Certified bond orders and charges of a C₁₀H₈ dianion with one square and one pentagon in the Hubbard model

The neutral parent is C₁₀H₈, with the SMILES C=C1C=CC=C1C1=CC=C1. Its 10 carbons, numbered in that order, have one π orbital each, and the 11 bonds are 1–2–…–10, 2–6 and 7–10. The Hamiltonian is H = −t Σ hᵢⱼ + U Σ nᵢ↑nᵢ↓, where hᵢⱼ = Σσ (c†ᵢσ cⱼσ + h.c.) hops along a bond. Here t = 1 and U = 2, so energies are in units of t.

Consider the lowest state of this finite lattice model with 12 π electrons and total spin S = Sᶻ = 0, or the equal mixture if there are several. We bound its expectation values of 12 local operators X, such as h₃₄, n₈, n₁↑n₁↓ and S₁·S₂. A bond's order is ⟨hᵢⱼ⟩/2.

Bounds are rounded outwards (lower ones down, upper ones up, after a tiny safety margin that can shift even round values). Ratios and percentages come from the printed numbers.

The Hückel levels are −2.369, −1.903, −1, −0.808, 0 (twice), 0.424, 1.585, 1.780 and 2.291, so 12 free electrons close a shell below a gap of 0.424. A Lanczos vector of spin 0 over 44,100 determinants shows that the lowest singlet has ⟨H⟩ ≤ −5.4712, against −4.9536 for the best determinant found, a correlation energy of 0.5176. So that singlet's ⟨X⟩ lies between the least and greatest values over all moments that obey its ceiling on ⟨H⟩, make ⟨A†B⟩ a positive semidefinite matrix, and have ⟨A†Z⟩ = 0 for Z = Σnᵢ − 12 and the total Sᶻ and S⁺. They are also invariant under spin rotations and the symmetry (8↔10). A and B run over 1, cᵢσ, nᵢ, nᵢ↑nᵢ↓, cᵢ↑cᵢ↓ and the spins Sᵢ and the families below, together with adjoints, spin-rotated images and i ↔ j.

level | added | moments | ⟨H⟩ ≥ | room under the ceiling | room/correlation energy | seconds for all X
1 | nᵢ↓cᵢ↑ on the 10 atoms | 386 | −6.1493 | 0.6781 | 131% | 2.9
2 | Sᶻᵢcⱼ↑ + S⁻ᵢcⱼ↓ on the 11 bonds | 789 | −5.7895 | 0.3183 | 61% | 12
3 | Sᶻᵢcₖ↑ + S⁻ᵢcₖ↓ on the 13 pairs i, k two bonds apart; c†ᵢσ cⱼσ′ and cᵢσ cⱼσ′ on the 11 bonds | 1967 | −5.6391 | 0.1679 | 32% | 120
4 | stationarity conditions, ⟨[H, A†B]⟩ = 0, true of any eigenstate, for A and B of the form cᵢ↑ or nᵢ↓cᵢ↑ | 2054 | −5.6361 | 0.1649 | 32% | 150

Each end of each interval on ⟨X⟩ has its own verified certificate.

X | free electrons | level 1 | level 2 | level 3 | level 4 | symmetry-averaged trial state
h₁₂ | 1.514 | [0.08, 1.90] | [0.41, 1.76] | [0.672, 1.646] | [0.837, 1.518] | 1.268
h₂₃ | 0.989 | [−0.04, 1.73] | [0.33, 1.58] | [0.555, 1.444] | [0.733, 1.242] | 1.032
h₂₆ | 0.767 | [−0.12, 1.62] | [0.19, 1.44] | [0.358, 1.275] | [0.564, 1.075] | 0.795
h₃₄ | 1.379 | [0.18, 1.88] | [0.59, 1.73] | [0.805, 1.618] | [0.957, 1.463] | 1.287
h₄₅ | 1.248 | [0.10, 1.85] | [0.52, 1.70] | [0.735, 1.582] | [0.905, 1.416] | 1.215
h₃₄ − h₂₆ | 0.612 | [−0.85, 1.58] | [−0.44, 1.21] | [−0.177, 1.016] | [0.054, 0.763] | 0.492
n₁ | 1.029 | [0.59, 1.93] | [0.73, 1.69] | [0.834, 1.529] | [0.962, 1.433] | 1.073
n₈ | 1.502 | [0.81, 1.70] | [0.94, 1.62] | [1.006, 1.560] | [1.046, 1.490] | 1.446
n₁↑n₁↓ | 0.265 | [−0.01, 0.93] | [0.00, 0.70] | [0.029, 0.545] | [0.087, 0.469] | 0.166
n₈↑n₈↓ | 0.564 | [0.01, 0.72] | [0.07, 0.64] | [0.123, 0.589] | [0.141, 0.529] | 0.484
S₁·S₂ | −0.215 | [−0.70, 0.70] | [−0.53, 0.07] | [−0.446, −0.013] | [−0.379, −0.059] | −0.263
S₂·S₆ | −0.055 | [−0.64, 0.64] | [−0.38, 0.10] | [−0.266, 0.042] | [−0.238, 0.029] | −0.081

Level 3 proves that atom 8 has a negative π charge. Level 4 proves that bond 3–4 has a higher order than 2–6. No level proves that the interaction lowers ⟨n₁↑n₁↓⟩, that the interaction lowers ⟨S₁·S₂⟩ or that atom 1 has a negative π charge, as in the trial state. Subtracting level 4's intervals of h₃₄ and h₂₆ would give [−0.118, 0.899], 1.43 times as wide as bounding the difference itself. Stationarity narrows the intervals by 13% for S₂·S₆ up to 44% for h₂₆.

A worse trial state raises the ceiling. At level 3 the interval for h₂₆ then grows like this:

ceiling raised by | room | interval | width/√room
0 | 0.1679 | [0.358, 1.275] | 2.2
0.2 | 0.3679 | [0.109, 1.452] | 2.2
0.5 | 0.6679 | [−0.163, 1.620] | 2.2
3 | 3.1679 | [−1.354, 2.001] | 1.9

From the first row to the third, the width goes as the room to the power 0.48, near the ½ expected if the least energy at fixed ⟨X⟩ is quadratic in ⟨X⟩.